4 particles with the Coulomb repulsion 1/r in a periodic 2D cell

4 identical classical particles lie in a periodic cell of area 4, which is a square. They and their images interact by v(r) = 1/r, in a uniform neutralizing background. Enclose e₀, the least value of the energy per particle e.

Bounds, including those on the frustration, are rounded outwards (lower ones down, upper ones up). Gaps come from the printed bounds.

The edges are 2, 2, and the wave exp(2πik·x) with indices (n₁ n₂) has k² = q/4, where q = n₁² + n₂². Take Ewald's split v = s + w with s = erfc(√π r)/r, and let a hat denote the Fourier transform. Then e = b + ½ Σ s(r) + ½ Σ m ŵ(k). The first sum is over a particle's partners and images, averaged over particles, and the second over k ≠ 0, with m = |Σ exp(2πik·x)|²/16. The constant is b = [−ŝ(0) − w(0)]/2 = −2. Both sums are nonnegative, and a particle's own images give 5.35×10⁻⁷, so e₀ ≥ −2.0000.

A Bravais lattice fits if its reciprocal basis has integer indices with determinant ±4. The best found are:
basis | q | first three r (partners) | ½ Σ s | ½ Σ m ŵ | e, at most
(2 0) (1 2) | 4, 5 | 1 (2), 1.118 (4), 1.803 (4) | 0.02126742 | 0.02126742 | −1.95746516
(2 0) (0 2) | 4, 4 | 1 (4), 1.414 (4), 2 (4) | 0.024934 | 0.024934 | −1.95013
(1 1) (2 −2) | 2, 8 | 0.707 (2), 1.414 (4), 1.581 (4) | 0.109 | 0.109 | −1.782
(1 0) (0 4) | 1, 16 | 0.5 (2), 1 (2), 1.5 (2) | 0.4325 | 0.4325 | −1.135
None of 304 numerical descents beats the first.

Following Delsarte and Yudin, move a function g(x) = Σ g_k cos(2πk·x)/4 from the first sum to the second. Both stay nonnegative if g lies below s summed over images and g_k ≥ −ŵ(k), and the bound rises by [g₀ − g(0)]/2. Linear programs find g, and Taylor bounds on boxes prove the inequality. Gaps are relative to the 0.0425 between b and the upper bound. Unused waves have g_k = 0, so their ½ Σ m ŵ is dropped, which is listed for the best trial on the same scale. The relaxed (dual) optimum can give an unused wave an impossible m ≤ −0.002, and the first with k² < 5.5 is named.
q up to | waves | lower bound | gap | dropped | violated | seconds
1 | 4 | −1.9802 | 53% | 50% | m(2 2) = −0.31 | 0.07
2 | 8 | −1.9802 | 53% | 50% | m(2 2) = −0.33 | 0.1
4 | 12 | −1.9721 | 34% | 21% | m(2 2) = −0.33 | 0.04
8 | 24 | −1.957717 | 0.59% | under 0.1% | m(3 0) = −0.50 | 0.2 (second of two passes)
13 | 44 | −1.95746575 | 0.0014% | under 0.1% | – | 0.1 (second of two passes)
So −1.95746575 ≤ e₀ ≤ −1.95746516. The smallest gaps also reflect the solver's tolerance, which tightens from row to row.

The waves of the best certificate, with m averaged over those related by symmetry (uncertified; 0 means zero within the solvers' tolerance):
indices | number | q | k | ŵ | ŵ + g_k | m, relaxed | m, trial
(1 0) | 4 | 1 | 0.500 | 0.420 | 0.250 | 0 | 0
(1 1) | 4 | 2 | 0.707 | 0.108 | 0.0010 | 0 | 0
(2 0) | 4 | 4 | 1.000 | 0.0122 | 0 | 0.50 | 0.50
(2 1) | 8 | 5 | 1.118 | 0.00454 | 0 | 0.50 | 0.50
(2 2) | 4 | 8 | 1.414 | 0.000278 | 1.0×10⁻⁵ | 0 | 0
(3 0) | 4 | 9 | 1.500 | 0.000113 | 0.00426 | 0 | 0
(3 1) | 8 | 10 | 1.581 | 4.67×10⁻⁵ | 0.00017 | 0 | 0
(3 2) | 8 | 13 | 1.803 | 3.45×10⁻⁶ | 0 | 0.50 | 0.50

The infinite triangular crystal has e = −1.96051579. This cell provably frustrates it, by between 0.00305 and 0.00306 per particle.